Weighted cluster bounds for the t–J model on a two-dimensional net with pentagons, 7-rings and three sites per cell at n = 2/3

Spin-½ electrons move on an infinite two-dimensional lattice with sites A, B and C in each cell, and the operators c are projected so that no site is doubly occupied. Each cell's bonds, with the far end's cell offset in brackets, are of five types:
  α: A–C
  β: B–C
  γ: C–B(0,1)
  δ: A–C(1,1)
  ζ: B–A(1,1)
Coordination numbers are 3 for A and B, and 4 for C.

  H = Σ_bonds [−t T_ij + J(S_i·S_j − (1/4) n_i n_j)],

with T_ij = Σ_σ (c†_iσ c_jσ + h.c.), n_i = n_i↑ + n_i↓ and S_i the spin at i. Here t = 1 and J = 0.2. There are n = 2/3 electrons per site, or 2 per cell, and e is the ground-state energy per site. How well do clusters of 2 to 10 sites bound e from below?

Bounds are rounded outwards (lower ones down, upper ones up), and levels are rounded down unless marked “about”. Unless stated otherwise, gaps and percentages come from the printed numbers.

Single bonds. Sharing each site's terms equally among its bonds writes H − μ Σ n_i, with μ = 2.6, as a sum of two-site operators h.
  α, 1 per cell (1 = A, 2 = C): h = −T_12 + 0.2 S_1·S_2 − 0.05 n_1 n_2 − (13/15) n_1 − 0.65 n_2. With N = 0 to 2 electrons the lowest levels are 0, −1.7642 and −103/60.
  β, 1 per cell (1 = B, 2 = C): the same h as α.
  γ, 1 per cell (1 = C, 2 = B): h = −T_12 + 0.2 S_1·S_2 − 0.05 n_1 n_2 − 0.65 n_1 − (13/15) n_2. The levels are 0, −1.7642 and −103/60.
  δ, 1 per cell (1 = A, 2 = C): the same h as α.
  ζ, 1 per cell (1 = B, 2 = A): h = −T_12 + 0.2 S_1·S_2 − 0.05 n_1 n_2 − (13/15)(n_1 + n_2). The levels are 0, −28/15 and −29/15.
A cell has ⟨Σ n_i⟩ = 2, so e ≥ [−1.7642 − 1.7642 − 1.7642 − 1.7642 − 1.9334 + 2.6 × 2]/3 = −1.2634.

Upper bounds come from trial states. Uncorrelated sites, filled at random, have energy −1/27. A Fermi sea with one fixed spin direction on each site (a net spin of 0.33 per site) gives e ≤ −0.7259. Separate strips holding 9/10 of the bonds, in matrix-product states of bond dimension 120, give e ≤ −0.7253. A gap is the distance from a lower bound to −0.7259, relative to the energy −1/27 + 0.7259 ≈ 0.6889 gained over the uncorrelated sites.

Anderson's clusters. Averaging a ground state over the lattice's symmetries keeps its energy and gives equivalent terms equal means. So if a cluster operator h has the same total coefficient, for each type of term, as one cell of H − μ Σ n_i, then 3e − 2μ = ⟨h⟩, which is at least the lowest level λ of h over all sectors of particle number and Sᶻ. Each bound has its own best μ, and a cluster's means refer to a mixture of the lowest states of h with the right density. Several clusters (I, II, …) may share h, and then their λ add. In equal sharing, each of them counts once for every symmetric copy that it has per cell. The table gives the lower bound on e when each total is shared equally, and when the shares are optimized. Sites are named by position, so B10 is site B of cell (1,0).
row | sites | shape | bonds | largest sector | equal weights | optimized | gap | seconds
(a) | A00 B00 C00; A00 C11 B12; B00 A11 C11 | path; path; path | 1α 1β; 1γ 1δ; 1α 1ζ | 6 | −1.2930 | −1.2305 | 73% | <0.1
(b) | B00 A11 C11; C00 B01 C01; B00 A11 C22 | path; path; path | 1α 1ζ; 1β 1γ; 1δ 1ζ | 6 | −1.2803 | −1.2248 | 72% | <0.1
(c) | A00 B00 A11 C11; A00 B00 C00 B01 | path; star | 1α 1δ 1ζ; 1α 1β 1γ | 12 | −1.1496 | −1.0868 | 52% | 0.1
(d) | B00 A11 C11 C22; C00 B01 C01 A12 | star; star | 1α 1δ 1ζ; 1β 1γ 1ζ | 12 | −1.1093 | −1.0611 | 49% | 0.1
(e) | A00 B00 C00 A11 C11; A00 B00 A11 C11 B12 | 5-ring; tree | 2α 1β 1δ 1ζ; 1α 1γ 1δ 1ζ | 30 | −1.0810 | −1.0390 | 45% | 0.3
(f) | A00 A11 B11 C11 B12; B00 C00 A11 C11 C22 | star; tree | 1α 1β 1γ 1δ; 1α 1β 1δ 1ζ | 30 | −1.0449 | −0.9640 | 35% | 0.2
(g) | A00 B00 C00 A11 C11 B12 | 5-ring, one dangling site | 2α 1β 1γ 1δ 1ζ | 90 | −1.0486 | −1.0308 | 44% | 0.1
(h) | C00 B01 C01 A12 C12 C23 | tree | 1α 1β 1γ 1δ 1ζ | 90 | −1.0477 | −1.0477 | 47% | <0.1
(i) | A00 B00 C00 A11 B11 C11 B12 | 5-ring, two dangling sites | 2α 2β 1γ 1δ 1ζ | 210 | −1.0022 | −0.9391 | 31% | 0.3
(j) | A00 B00 A11 B11 C11 B12 C22 | tree | 1α 1β 1γ 2δ 1ζ | 210 | −1.0257 | −0.9462 | 32% | 0.3
(k) | A00 B00 C00 A11 B11 C11 B12 C22 | 5-ring, three dangling sites | 2α 2β 1γ 2δ 1ζ | 560 | −1.0064 | −0.9284 | 29% | 0.9
(l) | B00 C10 A11 B11 C11 A22 C22 C33 | 5-ring, three dangling sites | 2α 1β 1γ 2δ 2ζ | 560 | −0.9967 | −0.9427 | 31% | 0.7
(m) | A00 B00 C00 B01 A11 C11 A12 B12 C12 | 5-ring, 7-ring | 3α 2β 2γ 1δ 2ζ | 1680 | −0.9865 | −0.9513 | 33% | 4
(n) | B00 C10 A11 B11 C11 A22 B22 C22 B23 | 5-ring, four dangling sites | 2α 2β 2γ 1δ 2ζ | 1680 | −0.9586 | −0.9101 | 27% | 3
(o) | A00 B00 C00 A01 B01 A11 C11 A12 B12 C12 | 5-ring, 7-ring, one dangling site | 3α 2β 2γ 2δ 2ζ | 4200 | −0.9527 | −0.9431 | 32% | 18
(p) | B00 C10 A11 B11 C11 A22 B22 C22 B23 C33 | 5-ring, five dangling sites | 2α 2β 2γ 2δ 2ζ | 4200 | −0.9494 | −0.8976 | 25% | 19
With equal weights (g), (h) and (k) each lose to some smaller cluster. Optimized, (i) with 7 sites beats every equal-weight row. At equal size, optimized (n) beats (m) and (p) beats (o) despite having fewer bonds.

Number the sites as listed, from 1. Row (c) has bonds α 34, δ 14, ζ 23 in I and α 13, β 23, γ 34 in II. Its optimized weights, at μ = 1.42, round to
  h on I = −0.53 T_34 − T_14 − T_23 − 0.08 S_3·S_4 + 0.2 S_1·S_4 + 0.2 S_2·S_3 − 0.37 n_3 n_4 − 0.05 n_1 n_4 − 0.05 n_2 n_3 − 0.66 n_1 − 0.54 n_3 − 0.61 n_2 − 0.39 n_4.
  h on II = −0.47 T_13 − T_23 − T_34 + 0.28 S_1·S_3 + 0.2 S_2·S_3 + 0.2 S_3·S_4 + 0.32 n_1 n_3 − 0.05 n_2 n_3 − 0.05 n_3 n_4 − 0.22 n_1 − 0.4 n_2 − 0.41 n_4 − 1.03 n_3.
With 0, 1, 2, … electrons the lowest levels are about 0.00, −1.83, −3.265, −3.268, −2.97 on I; 0.00, −2.23, −2.836, −2.833, −2.13 on II. The proved minima give e ≥ [−3.2676 − 2.8362 + 1.42 × 2]/3 ≥ −1.0880. A separate certificate, not shown, has less rounded coefficients, and its own minima over all particle numbers give −1.0868.

Row (d) has bonds α 23, δ 24, ζ 12 in I and β 23, γ 12, ζ 24 in II. Its optimized weights, at μ = 1.22, round to
  h on I = −T_23 − T_24 − 0.5 T_12 + 0.2 S_2·S_3 + 0.2 S_2·S_4 + 0.1 S_1·S_2 − 0.05 n_2 n_3 − 0.05 n_2 n_4 − 0.03 n_1 n_2 − 1.18 n_2 − 0.04 n_1 − 0.31 n_3 − 0.3 n_4.
  h on II = −T_23 − T_12 − 0.5 T_24 + 0.2 S_2·S_3 + 0.2 S_1·S_2 + 0.1 S_2·S_4 − 0.05 n_2 n_3 − 0.05 n_1 n_2 − 0.02 n_2 n_4 − 0.04 n_4 − 1.18 n_2 − 0.3 n_1 − 0.31 n_3.
The levels are about 0.00, −2.30, −2.814, −2.813, −2.18 on I; 0.00, −2.30, −2.813, −2.808, −2.17 on II. The proved minima give e ≥ [−2.8143 − 2.8134 + 1.22 × 2]/3 ≥ −1.0626. A separate certificate with less rounded coefficients gives −1.0611.

Row (g) has bonds α 13 45, β 23, γ 56, δ 15, ζ 24. In its certificate, at μ = 0.57, h is the sum over rows of the coefficient times the average of the operators.
operators | equal share | mean at equal shares (uncertified) | optimized coefficient, rounded
T_ij on α bonds, total −1:
  T_13 | 1/2 | 0.17 | −0.45
  T_45 | 1/2 | 0.18 | −0.55
S_i·S_j on α bonds, total 0.2:
  S_1·S_3 | 1/2 | −0.05 | 0.01
  S_4·S_5 | 1/2 | 0.0009 | 0.19
n_i n_j on α bonds, total −0.05:
  n_1 n_3 | 1/2 | 0.51 | −0.04
  n_4 n_5 | 1/2 | 0.39 | −0.01
n_i on A, total −0.57:
  n_1 | 1/2 | 0.74 | −0.19
  n_4 | 1/2 | 0.73 | −0.38
n_i on B, total −0.57:
  n_2 | 1/2 | 0.54 | −0.65
  n_6 | 1/2 | 0.74 | 0.08
n_i on C, total −0.57:
  n_3 | 1/2 | 0.71 | −0.1
  n_5 | 1/2 | 0.54 | −0.47
The terms that leave no choice add −T_23 − T_56 − T_15 − T_24 + 0.2 S_2·S_3 − 0.05 n_2 n_3 + 0.2 S_5·S_6 − 0.05 n_5 n_6 + 0.2 S_1·S_5 − 0.05 n_1 n_5 + 0.2 S_2·S_4 − 0.05 n_2 n_4.
The levels are about 0.00, −2.13, −3.79, −4.215, −4.232, −3.53, −2.39. The proved minimum gives e ≥ [−4.2322 + 0.57 × 2]/3 ≥ −1.0308. Equal weights let ⟨n_6⟩ exceed ⟨n_2⟩ by 0.20, and the optimum brings both to about 0.62.

Reweighting (g) gains 0.0178, or 5.5% of its gap at equal weights. By the unrounded bounds of separate runs, reweighting only n_i gives 95% of that gain, only n_i n_j gives 21%, only S_i·S_j gives 3% and only T_ij gives under 1%. Reweighting all but n_i gives 25%, all but n_i n_j gives over 99%, all but S_i·S_j gives 97% and all but T_ij gives 98%.

The gap 0.3049 of (g) splits among the terms of H by the difference of their uncertified means:
term | coefficient per site | mean in the bound | in the best trial state | part of the gap
T_ij on α bonds | −1/3 | 0.190 | 0.474 | −0.095
T_ij on β bonds | −1/3 | 0.758 | 0.447 | 0.104
T_ij on γ bonds | −1/3 | 0.758 | 0.380 | 0.126
T_ij on δ bonds | −1/3 | 0.568 | 0.433 | 0.045
T_ij on ζ bonds | −1/3 | 0.558 | 0.444 | 0.038
S_i·S_j on α bonds | 1/15 | −0.0005 | 0.091 | 0.006
S_i·S_j on β bonds | 1/15 | −0.150 | 0.096 | 0.016
S_i·S_j on γ bonds | 1/15 | −0.151 | 0.100 | 0.017
S_i·S_j on δ bonds | 1/15 | −0.281 | 0.093 | 0.025
S_i·S_j on ζ bonds | 1/15 | −0.291 | 0.107 | 0.027
Five smaller terms, not listed, make up −0.004.

Result: −0.8976 ≤ e ≤ −0.7259, a gap of 25%. The lower bound comes from row (p), by a separate certificate that is not shown.